Relaxation rate of a birth–death process with stimulated and spontaneous emission

A count n = 0, 1, 2, … rises by one at rate b(n) = 6(n + 1) (stimulated and spontaneous emission) and falls by one at rate d(n) = 3n + 0.2n(n − 1)(n − 2) (decay + three-body loss). Bound the generator's gap Δ, with no cut-off on n.

Bounds are rounded outwards (lower ones down, upper ones up), and the constant B in Hardy's inequality is rounded up. Percentages come from the printed bounds.

For any observable f, the differences f(n+1) − f(n) decay under a tridiagonal matrix whose row n is −d(n), a(n) = b(n) + d(n+1), −b(n+1). Constants drop out, so its lowest level is Δ. A positive trial vector with successive ratios v(n) gives Chen's Barta-type bound Δ ≥ inf κ(n), κ = a(n) − d(n)/v(n−1) − b(n+1)v(n).
With v = 1, κ = 0.6n² − 0.6n − 3, and runs −3, −3, −1.8, 0.6, 4.2, 9, …. Its least value is at n = 0, and gives no bound.

From π(n+1)/π(n) = b(n)/d(n+1), the equilibrium π runs 0.0176, 0.0352, 0.0704, 0.1242, 0.1775, 0.1972, 0.1690, 0.1127, 0.0593, 0.0251, 0.0086, 0.0025, …, with median 5. Hardy's inequality gives Δ ≥ 1/(4B), where B is the largest product of a tail's probability and the resistance Σ1/(πb) between it and the median. From the unrounded π, the largest on each side are 0.01760 × 13.15 for n ≤ 0 and 0.2089 × 0.2817 for n ≥ 7. So Δ ≥ 1/(4 × 0.232) ≥ 1.07.

To force κ ≥ x, take p(n) = b(n+1)v(n) from the pivots p(n) = a(n) − x − b(n)d(n)/p(n−1):
n | b | d | a | p at x = 3.53, rounded down | at 3.55, up
0 | 6 | 0 | 9 | 5.47 | 5.45
1 | 12 | 3 | 18 | 7.888 | 7.845
2 | 18 | 6 | 28.2 | 10.97 | 10.89
3 | 24 | 10.2 | 40.8 | 14.95 | 14.78
4 | 30 | 16.8 | 57 | 19.75 | 19.35
5 | 36 | 27 | 78 | 25.25 | 24.22
6 | 42 | 42 | 105 | 31.6 | 28.62
7 | 48 | 63 | 139.2 | 39.97 | 29.99
8 | 54 | 91.2 | 181.8 | 55.05 | 14.04
9 | 60 | 127.8 | 234 | 91.17 | −315.7
10 | 66 | 174 | 297 | – | –
As p(9) ≥ b(10), continue with v = 1. Then κ(10 + j) − 3.53 ≥ 0.6j² + 11.4j + 47.47 ≥ 0, so Δ ≥ 3.53. The pivot −315.7 shows that a finite block has a level at or below 3.55, so Δ ≤ 3.55.

The same two tests, with x optimized:
pivots kept | tail v | Δ ≥ | Δ ≤ | width over the best upper bound | seconds
2 | 1 | none | 6.01 | – | 0.04
4 | 1 | none | 4.23 | – | 0.04
6 | 1 | 2.82 | 3.73 | 26% | 0.03
7 | 1 | 3.36 | 3.625 | 7.5% | 0.04
9 | 1 | 3.5293 | 3.551 | 0.61% | 0.04
11 | 1 | 3.53863 | 3.53983 | 0.034% | 0.03
13 | 1 | 3.53901 | 3.53906 | 0.0014% | 0.04

So 3.53901 ≤ Δ ≤ 3.53906, a width of 0.0014% of the upper bound. Hardy reaches 30% of that bound. The test function n has ⟨b⟩/Var n ≈ 35.2/4.19, about 2.37 times that bound (uncertified).